Size consistency of a 2-RDM bound: one C–O σ bond and two lone pairs of malonaldehyde enol with its C4–O5 bond stretched to 2.60 Å, far from 4 electrons in 4 orbitals of the triplet [N]N=O

A. Malonaldehyde enol (C₃H₄O₂, SMILES O=C/C=C\O, with its heavy atoms numbered from the left), with its C4–O5 bond stretched from 1.33 to 2.60 Å. We keep 6 electrons in 4 localized RHF/6-31G orbitals, and freeze the other 32. Filled in the mean field: 1 = sp(O5), 2 = σ(C4–O5), 3 = p(O5). Empty: 4 = σ*(C4–O5).

B. The triplet N₂O (SMILES [N]N=O, with its heavy atoms numbered from the left). Bond lengths in Å: N1–N2 1.20; N2–O 1.23. We keep 4 electrons in 4 localized ROHF/def2-SVP orbitals of the triplet, and freeze the other 18. Filled in the mean field: 5 = σ(N1–N2). Half filled: 6 = π*(N2–O), 7 = p(N1). Empty: 8 = σ*(N1–N2).

H = Σ h_pq E_pq + ½ Σ (pq|rs)(E_pq E_rs − δ_qr E_ps), where E_pq = a_p†a_q + b_p†b_q, and a and b annihilate up and down electrons. Our bounds are for this finite model, defined by these rounded integrals, with h_pq = h_qp, (pq|rs) = (qp|rs) = (rs|pq) and all others zero. All energies are in millihartree.
h11 = −4096, h22 = −2843, h33 = −3585, h44 = −2203, h55 = −3085, h66 = −1640, h77 = −1896, h88 = −1455, h12 = −89, h14 = 41, h24 = 888, h56 = −89, h57 = 16, h58 = −13, h67 = −41, h68 = −94, h78 = 9
(11|11) = 873, (11|22) = 523, (11|33) = 735, (11|44) = 412, (22|22) = 483, (22|33) = 505, (22|44) = 444, (33|33) = 775, (33|44) = 398, (44|44) = 503, (55|55) = 889, (55|66) = 370, (55|77) = 569, (55|88) = 790, (66|66) = 714, (66|77) = 300, (66|88) = 362, (77|77) = 628, (77|88) = 583, (88|88) = 773
(12|12) = 69, (13|13) = 123, (14|14) = 44, (23|23) = 24, (24|24) = 186, (34|34) = 15, (56|56) = 24, (57|57) = 35, (58|58) = 176, (67|67) = 10, (68|68) = 19, (78|78) = 37
(11|12) = −11, (11|14) = 4, (11|24) = −226, (22|12) = 25, (22|14) = −20, (22|24) = −84, (33|12) = 4, (33|14) = −5, (33|24) = −213, (44|12) = 17, (44|14) = −19, (44|24) = 31, (55|56) = 83, (55|57) = −12, (55|58) = −21, (55|67) = −3, (55|68) = 36, (55|78) = −8, (66|56) = −43, (66|57) = 7, (66|58) = −43, (66|67) = 14, (66|68) = −53, (66|78) = 6, (77|56) = 48, (77|57) = −10, (77|58) = 98, (77|67) = 10, (77|68) = 43, (77|78) = −17, (88|56) = 70, (88|57) = −13, (88|67) = −5, (88|68) = 38, (88|78) = −8
(12|14) = −54, (12|24) = 2, (13|23) = 8, (13|34) = −6, (14|24) = −4, (23|34) = −18, (56|57) = 2, (56|58) = 18, (56|67) = 1, (56|68) = 12, (56|78) = 2, (57|67) = 6, (57|78) = 31, (58|67) = 16, (58|68) = 34, (58|78) = −11, (67|78) = 4, (68|78) = −3

A and B are so far apart that they don't interact, but we treat them as one system, with one electron added, so N = 11. Does the error of a lower bound add over the two, and how cheaply can we bound the energy E of the lowest doublet to within 0.5, using no density matrix that covers a whole molecule? The variational 2-RDM (two-electron reduced density matrix) lower bound, or bootstrap, is a semidefinite program. Its unknowns are the one- and two-body moments (expectation values), and it minimizes ⟨H⟩ under conditions that the true state meets. The moments that it finds, the minimizer, need not be those of any state. They can be taken real, and averaged over spin rotations, the changes of orbitals' signs that leave H unchanged and a common phase of A's orbitals. For an open shell, averaging over rotations makes the program smaller but the bound weaker. We start with the sum rules ⟨N⟩ = 11, ⟨E_pq N⟩ = 11⟨E_pq⟩ and ⟨S²⟩ = ¾, and with ⟨O†O⟩ ≥ 0 for every O that removes two electrons (the P condition), adds two (Q) or moves one (G). At each step we try further conditions, going on to larger ones, up to a limit, if none gains much. We shortlist them by their results, and from that list keep the cheapest that meets the target, or else the cheapest that gains at least three quarters as much as the best.

For orbital 1, say, α1 = a1†a1, β1 = b1†b1, α1′ = 1 − α1, n1 = E11, m1 = 2 − n1, q1 = n1 − 1, S1 is its spin, and z1, s1 and d1 project on zero, single and double occupation. A configuration lists the number of electrons in each orbital. The upper bound comes from a trial state, here the lowest doublet eigenvector, at −19018.92. Its main configurations, with their weights rounded down, are 22202210 70.1%, 22202120 14.6%, 20222210 9.7%, 20222120 2.0%, 21212210 1.4%, 22202111 0.59%. Numbers are computed in floating point unless they are called proved. Proved bounds are rounded outwards. Unproved energies and gains can be off by 1 in their last digit, as we round them so that they add up. Working uses the printed numbers, an expectation value given without working uses the unrounded moments, and a 0 may be a small number rounded.

The best way to share the electrons is A with 6 electrons and spin 0, at −12367.9081, and B with 5 electrons and spin ½, at −6651.0166. On each alone, P, Q and G leave gaps of 0.00 and 1.61, which add up to 1.61. H has no terms that link A and B, so equally good minimizers can differ in the moments that do, and a difference or violation there may cost no energy.

Step 1. P, Q and G give −19063.94, which leaves a gap of 45.02. We show a few of the moments, rounded, in units of 10⁻³. We mostly pick ones that differ a lot from the trial state's, or that a test below depends on.
moment | meaning | trial state | minimizer
d4 | σ*(C4–O5) of A doubly occupied | 122 | 44
m2 | holes in σ(C4–O5) of A | 259 | 251
m6 | holes in π*(N2–O) of B | 180 | 603
z2 | σ(C4–O5) of A empty | 120 | 86
m6q7 | holes in π*(N2–O) of B times excess electrons in p(N1) of B | 172 | 341
S6·S7 | spin correlation of π*(N2–O) of B and p(N1) of B | 0 | −178
E76 | an electron from π*(N2–O) of B to p(N1) of B | 373 | 478
Against the trial state, the minimizer changes the terms of H that move no electrons by −83.5. Among the others, it saves most on moving an electron from π*(N2–O) of B to p(N1) of B (−8.4), then a pair from σ(N1–N2) of B to σ*(N1–N2) of B (−5.4).

From the trial state to the minimizer, A's mean number of electrons goes 6.0000 → 6.3883, its variance 0.0000 → 0.0118 and its squared spin 0.0000 → 0.4605. A's energy changes by +21.27, and B's by −66.29.

At each step we separately build a bound on each molecule's own energy, and may reserve a numbered test for one of them, even if other kinds of test promise more. To find the other numbered tests, we scan thousands of simple inequalities at the minimizer, and pick a few that it breaks, favouring short ones with a large estimated gain.

Erdahl's T1 condition is ⟨O†O + OO†⟩ ≥ 0 for any sum O of products of three annihilators. The three-body terms cancel.
(1) This tests a diagonal element of T1 on σ(C4–O5) of A and σ*(C4–O5) of A, with u = a2a4b4, writing (u,v) for ⟨u†v + vu†⟩.
(u,u) = ⟨α2α4β4 + α2′α4′β4′⟩ = ⟨½ m2 + d4 − ½ m2n4⟩ = ½(251) + 44 − ½(494) = −77.5, which is impossible. The trial state gives 1.2.

(2) X = n4 − m2 − m3, the electrons in σ(C4–O5) of A, p(O5) of A and σ*(C4–O5) of A less 4, takes integer values, so X² ≥ X.
⟨X⟩ = ⟨n4 − m2 − m3⟩ = 642 − 251 − 0 = 391
⟨X²⟩ = ⟨m2 + m3 + n4 + 2 z2 + 2 z3 + 2 d4 + 2 m2m3 − 2 m2n4 − 2 m3n4⟩ = 251 + 0 + 642 + 2(86) + 2(0) + 2(44) + 2(0) − 2(494) − 2(0) = 165
⟨½X(X − 1)⟩ = ½(165) − ½(391) = −113, which is impossible. The trial state gives 0.2.

(3) Let F be the part of H on molecule B.
Diagonalizing it for each number of electrons and spin that can occur there, and rounding down to eighths, shows that F is at least: (0, 0) 0, (1, ½) −3090.875, (2, 0) −5293.5, (2, 1) −4476.375, (3, ½) −6243, (3, 3/2) −5453.125, (4, 0) −6715.875, (4, 1) −6720.125, (4, 2) −5403, (5, ½) −6651.125, (5, 3/2) −5878.75, (6, 0) −6206.5, (6, 1) −5423.375, (7, ½) −4411.875, (8, 0) −1854.
With X = n5 + n6 + n7 + n8 − 5, it follows that F ≥ L = −6651.125 + 69 X. This is a subsystem constraint.
As plain numbers, the minimizer has ⟨F⟩ = −6717.31 and ⟨X⟩ = −0.3883, so ⟨F − L⟩ = −6717.31 + 6651.125 − 69(−0.3883) ≈ −39.39, which is impossible. The trial state gives 0.11.

T2 is like T1, but for products of a creator followed by two annihilators. T2′ extends T2 by letting each of its two squares add its own single annihilators, on any of the same orbitals, to O. Braces limit O to some orbitals. Three sets in braces give the orbitals for each of O's three factors. Doublet or quartet limits O to that spin. We can ask that a few orbitals have a positive reduced density matrix, with only the electron numbers and spins that the other orbitals can complete. Its higher moments are new unknowns, shared with any other condition on those orbitals. A triangle inequality says that the probabilities of an occupation pattern on three spin orbitals and of its opposite have a nonnegative sum.
A condition's cost is its number of Lagrange multipliers: one for an equation or inequality, and r(r + 1)/2 for each spin block with r rows, which makes 6304 for P, Q and G. Its least eigenvalue is that of its matrix at the current minimizer, in the moments' units, with a row for each distinct product of operators. Its gain is the rise in the bound when we add it and solve again. A density matrix has a row for each allowed state. Higher moments are chosen to make the least eigenvalue as large as possible, even where kept conditions share them.
We usually include T1 or T2 on one whole molecule, drawn at random. To search for good orbitals for another condition, we estimate the gains of many choices, solve with up to three of the most promising, and list the best. Other candidates may just take the orbitals of a numbered test. In all we solve with 14 conditions, and list 11.
condition | cost | least eigenvalue | gain
(3) alone | 1 | – | 36.55
(2) alone | 1 | – | 39.63
density matrix of {2,4} | 15 | −19 | 15.05
(2) for every choice of orbitals | 56 | – | 40.58
doublet T1 on {2,6}{4,7}{4,6,7} | 105 | −77 | 19.86
T1 on {1,2,3,4} | 220 | −78 | 16.93
density matrices of {1,6,8}, {5,6,8} and {6,7,8} | 312 | −5.0 | 37.79
T2′ on {5,6,8} | 606 | −5.3 | 2.81
quartet T1 on {1,2,4,5,6,7,8} | 630 | −3.7 | 0.99
T1 on {2,4,6,7,8} | 875 | −77 | 22.06
all triangle inequalities | 1120 | −77 | 16.50
We keep (2) alone, and the gap falls to 5.39.

Step 2. The unit is now 10⁻⁴.
moment | meaning | trial state | minimizer
d8 | σ*(N1–N2) of B doubly occupied | 33 | 61
m6 | holes in π*(N2–O) of B | 1800 | 2997
S6·S7 | spin correlation of π*(N2–O) of B and p(N1) of B | 0 | −358
S6·S8 | spin correlation of π*(N2–O) of B and σ*(N1–N2) of B | −54 | −90
E85² | a pair from σ(N1–N2) of B to σ*(N1–N2) of B | −1064 | −1259

A's mean number of electrons goes 6.0000 → 6.0829, its variance 0.0000 → 0.0345 and its squared spin 0.0000 → 0.1260. A's energy changes by +12.93, and B's by −18.32.

(4) The spin of π*(N2–O) of B can couple to σ*(N1–N2) of B only while that holds one electron, and S6·S8 is −¾ in a singlet and ¼ in a triplet. So S6·S8 ≥ −¾ s8.
⟨¾ s8 + S6·S8⟩ = ¾(75) + (−90) ≈ −34, which is impossible. The trial state gives 20.3. Mixing in 34/54.3 ≈ 63% of the trial state would repair it, so alone it can close at most that much of the gap.

(5) The spin of σ*(N1–N2) of B can't pair fully with π*(N2–O) of B and p(N1) of B at once. They have spin j ≤ 1, and its product with a spin ½ is at least −(j + 1)/2. So S8·(S6 + S7) ≥ −s8.
⟨s8 + S6·S8 + S7·S8⟩ = 75 + (−90) + (−26) = −41, which is impossible. The trial state gives 48. So alone it can close at most 41/89 ≈ 46% of the gap.

We solve with 13 conditions, and list 9.
condition | cost | least eigenvalue | gain
(4) alone | 1 | – | 0.50
(5) alone | 1 | – | 0.23
(2) for every choice of orbitals | 56 | – | 0.95
T2′ on {6,8} | 81 | −30 | 0.79
quartet T1 on {2,3,5,6,7,8} | 210 | −23 | 0.95
T1 on {5,6,7,8} | 220 | −143 | 3.82
density matrices of {1,6,8}, {4,6,8}, {5,6,8} and {6,7,8} | 416 | −9.7 | 3.44
doublet T1 on {4,5,8}{4,6,8}{2,5,6,7,8} | 1176 | −66 | 2.58
T2 on {1,2,3,4} | 2380 | −100 | 1.19
The last addition has cut the gain of (2) for every choice of orbitals from 40.58 to 0.95. We keep T1 on {5,6,7,8}, and the gap falls to 1.57.

Step 3.
moment | meaning | trial state | minimizer
d4 | σ*(C4–O5) of A doubly occupied | 1217 | 1187
m6 | holes in π*(N2–O) of B | 1800 | 2054
s7 | p(N1) of B singly occupied | 8274 | 8123
m1n4 | holes in sp(O5) of A times electrons in σ*(C4–O5) of A | 51 | 102
E86 | an electron from π*(N2–O) of B to σ*(N1–N2) of B | 1014 | 1031

A's mean number of electrons goes 6.0000 → 6.0097, its variance 0.0000 → 0.0047 and its squared spin 0.0000 → 0.0147. A's energy changes by +1.25, and B's by −2.82.

(6) An odd number of electrons in sp(O5) of A and σ(C4–O5) of A leaves a net spin. With Y = m1 + m2 − 2 n4 + 1 and T = S1 + S2, Y + 2Tz is odd, so its square is at least 1, and averaging over rotations gives 3Y² + 4T² ≥ 3.
⟨Y²⟩ = ⟨1 + 3 m1 + 3 m2 + 2 z1 + 2 z2 + 8 d4 + 2 m1m2 − 4 m1n4 − 4 m2n4⟩ = 10000 + 3(55) + 3(2567) + 2(6) + 2(1185) + 8(1187) + 2(17) − 4(102) − 4(4941) = 9606
⟨T²⟩ = ⟨¾ s1 + ¾ s2 + 2 S1·S2⟩ = ¾(43) + ¾(197) + 2(−13) = 154
⟨3Y² + 4T² − 3⟩ = 3(9606) + 4(154) − 30000 = −566, which is impossible. The trial state gives 17.2.

(7) This tests the amplitude for moving an electron from sp(O5) of A to σ*(C4–O5) of A with the T1 operators u = a2a4b4, v = a1a2b4 and w = b1a2a4.
(u,u) = ⟨α2α4β4 + α2′α4′β4′⟩ = ⟨½ m2 + d4 − ½ m2n4⟩ = 0
(v,v) = ⟨α1α2β4 + α1′α2′β4′⟩ = ⟨½ n4 + ¼ m1m2 − ¼ m1n4 − ¼ m2n4 + ⅓ S1·S2 − ⅓ S1·S4 − ⅓ S2·S4⟩ = 147
(w,w) = ⟨β1α2α4 + β1′α2′α4′⟩ = ⟨½ n4 + ¼ m1m2 − ¼ m1n4 − ¼ m2n4 − ⅓ S1·S2 − ⅓ S1·S4 + ⅓ S2·S4⟩ = 68
(u,v) = ⟨a4†a1α2′ − a4†a1β4⟩ = ⟨−½ E41n4 + ⅙ E41m2 + ⅙ E42E21⟩ = −44
(u,w) = ⟨−b4†b1α2′ + b4†b1α4⟩ = ⟨½ E41n4 − ⅓ E41m2 + ⅙ E42E21⟩ = 16
(v,w) = ⟨−a1†b4†b1a4⟩ = ⟨⅔ S1·S4⟩ = −4
For O = 4u + v − w, (O,O) = 16(0) + 147 + 68 + 8(−44) − 8(16) − 2(−4) = −257, which is impossible. The trial state gives 32.

The Brillouin conditions are ⟨[H, E_pq]⟩ = 0, which holds in any eigenstate.
We solve with 15 conditions, and list 12.
condition | cost | least eigenvalue | gain
(6) alone | 1 | – | 0.27
(7) alone | 1 | – | 0.09
doublet T1 on {1,2}{2,4}{2,4} | 21 | −18 | 0.25
Brillouin conditions | 28 | – | 0.01
(6) for every choice of orbitals | 168 | – | 0.30
T1 on {1,2,3,4} | 220 | −20 | 0.30
density matrices of {1,2,4}, {5,6,8}, {5,7,8} and {6,7,8} | 416 | −1.9 | 1.24
density matrices of {1,6,8}, {4,6,8}, {5,6,8} and {6,7,8} | 416 | −1.0 | 0.70
T2′ on {5,6,8} | 606 | −11 | 0.25
quartet T1 on {1,2,4,5,6,7,8} | 630 | −0.15 | 0.00
all triangle inequalities | 1120 | −4.2 | 0.05
T2 on {5,6,7,8} | 2380 | −13 | 0.54
We keep the density matrices of {1,2,4}, {5,6,8}, {5,7,8} and {6,7,8}, and the gap falls to 0.33.

In place of our additions, the density matrices of {1,2,3,4} and {5,6,7,8} would treat each molecule exactly, cost 1694 and leave 0.00. Since H conserves A's number of electrons, we could also fix it with further sum rules, and take the least of the bounds for all possible numbers. For those nearest the trial state's, P, Q and G alone then give −18160.56 for 5, −19020.69 for 6 and −18963.30 for 7.

Our three additions cost 637, and meet the target. Leaving out each addition in turn would lose 0.59, 0.38 and 1.24. For comparison, P, Q and G would leave 16.35 with all of T1 at a cost of 15792, or 37.36 with all of T2′ at a cost of 164856.

For the member of the multiplet with Sz = S, which S₊ annihilates, instead of the average over rotations, P, Q and G alone would cost 18200 and leave an energy gap of 27.68.

For the conditions that we kept, the Lagrange multipliers write H as a constant plus terms with nonnegative expectation values (a sum-of-squares certificate, too long to print). Rounding them and the trial state, checking in exact arithmetic and rounding the result outwards proves −19019.26 ≤ E ≤ −19018.92.
Evaluating the certificate in the trial state shows where the remaining gap is, rounded so as to add up: 0.01 in Q, 0.08 in G, 0.09 in (2), 0.06 in T1 on {5,6,7,8} and 0.09 in the density matrices of {1,2,4}, {5,6,8}, {5,7,8} and {6,7,8}. The other condition has under 0.01.